Quantum Max Cut on a graph with 9 vertices and 12 edges

On 9 qubits, hᵢⱼ = (1 − SWAPᵢⱼ)/2 projects on a singlet. Bound the top eigenvalue λ of Σ hᵢⱼ over the 12 edges 1–2, 1–5, 2–3, 2–5, 3–4, 4–5, 5–6, 5–8, 5–9, 6–7, 7–8, 8–9.

Bounds are rounded outwards (lower ones down, upper ones up). Percentages come from the printed bounds, and the share of λ that the matching achieves is rounded down.

Any state's score bounds λ from below. A maximum cut, {1,2,4,6,8,9} | {3,5,7}, misses 1–2, 8–9, and scores 10/2 as a product state. Singlets on the matching 1–5, 3–4, 6–7, 8–9 leave 1/4 on the other edges, and score 4 + 8/4 = 6.

From above, a star of d edges has Σh ≤ (d+1)/2, so the positive parts of 2⟨h⟩ − 1 form a fractional matching. Its dual, yᵢ + yⱼ ≥ 1 with y = 1/2 on every vertex, gives λ ≤ (12 + 4.5)/2 = 8.25.

Squares of Hermitian operators are nonnegative, and expand by h² = h and {hᵢⱼ, hᵢₖ} = (hᵢⱼ + hᵢₖ − hⱼₖ)/2. Images are under (1 9)(2 8)(3 7)(4 6).
  (3 − 2(h₂₃ + h₃₄))² = 9 − 6(h₂₃ + h₃₄) − 2h₂₄, weight 1, 2 images
  (3 − 2(h₄₅ + h₅₆))² = 9 − 6(h₄₅ + h₅₆) − 2h₄₆, weight 1
  (3 − 2(h₁₂ + h₁₅ + h₂₅))² = 9 − 6(h₁₂ + h₁₅ + h₂₅), weight 1, 2 images
The weighted sum is ≥ 0, with constant 2×9 + 9 + 2×9 = 45. Dropping non-edges, each coefficient of −h should reach 6:
  1–2, 8–9: 6
  1–5, 5–9: 6
  2–3, 7–8: 6
  2–5, 5–8: 6
  3–4, 6–7: 6
  4–5, 5–6: 6
So λ ≤ 45/6 = 7.5.

Diagonalization certifies 6.83852 ≤ λ ≤ 6.83853. Measured from the lower end, the stars are 21% off and these squares 9.7%. At level k of a hierarchy, a semidefinite program finds the best sum of squares of degree-k polynomials in Paulis or swaps:
  Pauli level 1 (20 moments): λ ≤ 9.5565, 40% off
  swap level 1 (218 moments): λ ≤ 7.0094, 2.5% off
  Pauli level 2 (218 moments, 0.1 s): λ ≤ 6.9050, 0.97% off
  swap level 1 plus products of two edges (499 moments, 0.3 s): λ ≤ 6.83853, <0.001% off

Uncertified ⟨h⟩ at swap level 1 (in brackets, the top eigenstate), for one edge of each symmetry class: 0.71 (0.70) on 1–2, 0.29 (0.19) on 1–5, 0.63 (0.62) on 2–3, 0.45 (0.50) on 2–5, 0.79 (0.77) on 3–4, 0.64 (0.64) on 4–5. The relaxation puts 4.087 on the 10 pairs within {1…5}, where a total spin ≥ 1/2 allows (5 − 1)(5 + 3)/8 = 4. That constraint with its symmetry images gives 6.9444, closing 38% of the gap.

Total spin 9/2 scores 0. For each lower total spin S, the top eigenvalue, and its bound from swap level 1 with ⟨hS²⟩ = S(S+1)⟨h⟩ imposed:
  S = 7/2, irrep [8,1], dimension 9 − 1 = 8: x/2 ≈ 3.584, where x⁴ − 15x³ + 75x² − 149x + 99 = 0; bound 3.584
  S = 5/2, irrep [7,2], dimension 36 − 9 = 27: 5.165; bound 5.247
  S = 3/2, irrep [6,3], dimension 84 − 36 = 48: 6.547; bound 6.624
  S = 1/2, irrep [5,4], dimension 126 − 84 = 42: 6.839; bound 6.994
Only S = 1/2 has a bound reaching λ.

By the printed squares alone, the matching achieves 6/7.5 ≥ 80.0% of λ.